The head of the 2 ← 0 band of ¹³⁷Ba²⁷Al

For the ⁴Σ⁻ state of ¹³⁷Ba²⁷Al, with electron spin ignored, let ρ = r/(3.046 Å) > 0 be the scaled bond length and z = 1 − 1/ρ. At rotational quantum number J, in cm⁻¹,

H_J = 0.08061(−d²/dρ² + J(J + 1)/ρ²) + V, V = 146400z² − 110000z³ − 278000z⁴ − 383000z⁵ + 7400000z⁶.

The constant B = 0.08061 belongs to the reduced mass 22.539 u. V was fitted to CCSD(T)/def2-TZVPP energies from 2.75 to 3.51 Å (rms error 0.7 cm⁻¹ about its unrounded minimum) and made to keep a single well outside that range; the rounded numbers define H_J.

Its eigenvalues are E(v, J), v = 0, 1, …. The R branch has lines R(J) = E(2, J + 1) − E(0, J). Find a J at which they stop rising and turn back, and prove it. All claims are about this model, not about experiment.

Bounds, including derived ones, are rounded outwards (lower ones down, upper ones up). Widths come from the rounded bounds, not all of which are printed.

An uncertified grid solution has rotational constants B₀ = 0.0804521 and B₂ = 0.0798129. With m = J + 1 the lines are then near 430.20 + 0.160265m − 0.0006392m², highest at J ≈ 124.4. The centrifugal term −4Dm³, with D = 0.08061²/146400 = 4.44×10⁻⁸, moves this to 118.4, and the grid's own lines peak at J = 116. A proof needs opposite signs for

R(116) − R(115) = E(2, 117) − E(2, 116) − E(0, 116) + E(0, 115),
R(117) − R(116) = E(2, 118) − E(2, 117) − E(0, 117) + E(0, 116).

Upper bounds alone decide neither. Sharp lower bounds up to v = 2 need a rough one on v = 3. Sturm's theorem gives V ≥ 121800z² on z < 1. This Kratzer potential has the exact levels 121800·(1 − g/n²), with g = 121800/0.08061 = 1510978.79 and n = v + ½ + √(g + (J + ½)²). Hence E(3, 115) ≥ 1747.5 (n = 1238.133159), E(3, 116) ≥ 1765.7 (n = 1238.227110), E(3, 117) ≥ 1784.1 (n = 1238.321864) and E(3, 118) ≥ 1802.6 (n = 1238.417421).

At J = 117, the 3 functions ρ^(1332 + k) exp(−1317ρ), k = 0, 1, 2, have Ritz values θ = 1210.6832, 1422.0854, 1632.0400, rounded up. The residuals (H − θᵢ)φᵢ of the Ritz vectors have the Gram matrix

G ≈ [4.4096, −0.68723, −0.95966; −0.68723, 17.494, −2.2589; −0.95966, −2.2589, 43.151].

The distances to 1784.1 are d = 573.42, 362.01, 152.06. Lehmann's lower bounds are the eigenvalues of the matrix form of Temple's formula,

θᵢδᵢⱼ − Gᵢⱼ/√(dᵢdⱼ) ≈ [1210.6755, 0.0015, 0.0032; 0.0015, 1422.0371, 0.0096; 0.0032, 0.0096, 1631.7562],

namely E(0, 117) ≥ 1210.6754, E(1, 117) ≥ 1422.0370 and E(2, 117) ≥ 1631.7562.

The table's first two rows take their upper bounds from ρ^1332 to ρ^1334, times exp(−1317ρ), and each later row adds one power at either end. Widths of enclosures are relative to 2B = 0.16122, the spacing of lines near the band's origin. Bounds that are not printed are kept to 7 decimals. Lehmann's times leave out optimizing the Kratzer potential and the exponents.

lower bounds | width of E(0, 117) | width of E(2, 117) | R(116) − R(115) | R(117) − R(116) | time
Kratzer | 6300% | 26000% | [−53, 53] | [−53, 53] | 200 ms
Lehmann, 3 functions | 4.8% | 176% | [−0.31, 0.30] | [−0.30, 0.30] | 20 ms
Lehmann, 5 functions | 0.00081% | 173% | [−0.28, 0.29] | [−0.28, 0.28] | 30 ms
Lehmann, 7 functions | 6.2×10⁻⁵% | 0.051% | [0.00138, 0.00155] | [−0.00009, 0.00008] | 30 ms
Lehmann, 9 functions | 6.2×10⁻⁵% | 0.0056% | [0.001458, 0.001477] | [−0.000015, 0.000005] | 40 ms
Lehmann, 11 functions | 6.2×10⁻⁵% | 6.2×10⁻⁵% | [0.0014674, 0.0014678] | [−0.0000051, −0.0000047] | 40 ms

Both signs are first decided with 11 functions. The last row gives

J | E(0, J) | E(2, J + 1) | R(J)
115 | [1173.7471762, 1173.7471763] | [1613.5810501, 1613.5810502] | [439.8338738, 439.8338740]
116 | [1192.1348778, 1192.1348779] | [1631.9702193, 1631.9702194] | [439.8353414, 439.8353416]
117 | [1210.6762636, 1210.6762637] | [1650.5116002, 1650.5116003] | [439.8353365, 439.8353367]

So the R branch of ¹³⁷Ba²⁷Al turns back at J = 116, about 9.64 cm⁻¹ above the band's origin. The rigid estimate 124.4 is 8 lines too late, and the corrected one, 118.4, is 2 lines too late.

Gaps and ratios use the printed bounds unless stated. Intermediate decimals and uncertified values are each rounded from full precision.